5 + 7 unequal charges on the sphere S² with the Yukawa repulsion exp(−2r)/r

12 classical particles lie on the unit sphere in ℝ³: 5 of kind A with charge q = 1 and 7 of kind B with charge q = 4. A pair at chord distance r has the energy qq′ times exp(−2r)/r. Enclose the lowest total energy E₀.

Bounds are rounded outwards (lower ones down, upper ones up). Unless stated otherwise, gaps come from the printed bounds, and shares of the gap are rounded so that they add up.

Write exp(−2r)/r as f(t), with t = x·y = 1 − r²/2. The zonal polynomials of S² are P₁ = t, P₂ = (3t² − 1)/2, P₃ = (5t³ − 3t)/2, P₄ = (35t⁴ − 30t² + 3)/8, … By the addition theorem, Σ_ij z_i z_j P_k(t_ij) ≥ 0 for any weights z.

First take z = q. Then any h = Σ c_k P_k ≤ f with c₁, c₂, … ≥ 0 gives E₀ ≥ [1089c₀ − 117h(1)]/2, as Σq = 33 and Σq² = 117. That is the Delsarte–Yudin problem for M = 121/13 ≈ 9.308 equal particles. If their low multipoles vanished, a particle's partners would have Σ t^j = M⟨t^j⟩ − 1, with the uniform average ⟨t^j⟩, that is −1, 2.1026, −1, 0.8615, −1, … The best h of degree m touches f at the nodes t of their Gauss or Radau rule, with weights w, and proves 58.5 Σ w f. The table uses the unrounded t and w.
m | t (w) | f(t) | lower bound
1 | −0.120 (8.31) | 0.03347 | 16.2
2 | −1 (1.96), 0.151 (6.35) | 0.009158, 0.05663 | 22.08
3 | −0.682 (3.58), 0.305 (4.73) | 0.01392, 0.08021 | 25.09
4 | −1 (0.24), −0.639 (3.45), 0.313 (4.62) | 0.009158, 0.01478, 0.08185 | 25.21

A single h touches f at the same t for all pairs, whatever their charges. Instead give pairs of the kinds a and b their own h_ab = c_ab + Σ G_k[a, b] P_k ≤ f. If the matrices G_k are positive semidefinite, each multipole term T_k = ½ Σ_ij q_i q_j G_k[a_i, a_j] P_k(t_ij) is nonnegative, and E is a constant plus Σ_pairs qq′(f − h_ab) + Σ T_k. A certificate of degree 4, checked in interval arithmetic, is
h_AA = 0.11226 + 0.253 P₁ + 0.242 P₂ + 0.1828 P₃ + 0.0906 P₄
h_AB = 0.10207 + 0.1864 P₁ + 0.1486 P₂ + 0.079 P₃ + 0.0238 P₄
h_BB = 0.08405 + 0.1374 P₁ + 0.0913 P₂ + 0.0354 P₃ + 0.0063 P₄
The G_k pass an exact positivity test, with determinants 1.7×10⁻⁵, 1.3×10⁻⁵, 0.00023, 4.3×10⁻⁶. The constant is qq′c_ab for each pair, less ½q² Σ_k G_k[a, a] for each particle:
E₀ ≥ 10 × 0.11226 + 140 × 0.10207 + 336 × 0.08405 − 2.5 × 0.7684 − 56 × 0.2704 = 26.5898.

Semidefinite programs give the best certificates. The middle columns are the dual optimum's nearest shell with at least 0.05 partners, as t (partners), and are uncertified.
degree | A around A | A around B | B around B | lower bound | seconds
1 | 0.041 (4) | −0.053 (5) | −0.153 (6) | 16.3 | 0.04
2 | 0.384 (3.91) | 0.251 (3.56) | 0.098 (4.71) | 22.42 | 0.07
4 | 0.716 (1.91) | 0.492 (2.23) | 0.227 (3.68) | 26.610 | 0.1
5 | 0.731 (1.47) | 0.502 (2.3) | 0.225 (3.63) | 26.700 | 0.1
9 | 0.725 (0.24) | 0.518 (2.68) | 0.246 (3.04) | 26.866 | 0.2
16 | 0.726 (0.24) | 0.518 (2.68) | 0.246 (3.04) | 26.866 | 0.5

The best of 800 numerical descents (point group Cs) has its nearest pairs in these ranges (up to four in a row).
pairs | t (partners) | energy of all such pairs
A around A | 0.78 to 0.75 (1.6), 0.23 (0.8), −0.34 (0.8), −0.85 (0.4) | 1.63987
A around B | 0.58 to 0.45 (1.86), 0.17 (0.29), −0.08 to −0.1 (0.71), −0.44 to −0.62 (1.57) | 9.55613
B around B | 0.29 to 0.22 (3.43), −0.45 to −0.47 (0.86), −0.76 to −0.81 (1.71) | 15.82902
So 26.866 ≤ E₀ ≤ 27.026. Relative to the upper bound, the gap is 6.7% with a single h of degree 4, and with matrices 40% at degree 1, 17% at 2, 1.5% at 4, 1.2% at 5, 0.59% at 9 and 0.59% at 16.

From unrounded values, the last gap comes from f − h on AB pairs (26%), T₅ (13%), T₈ (10%), T₁ (10%) and other terms, each no larger (41% in all). In the degree-16 certificate, the top eigenvectors of G₁, G₂, …, times the charges, weight a B 2.79, 2.28, 1.63, 0.87, 0.04, −0.86, −1.89 times as much as an A, against the charge ratio 4.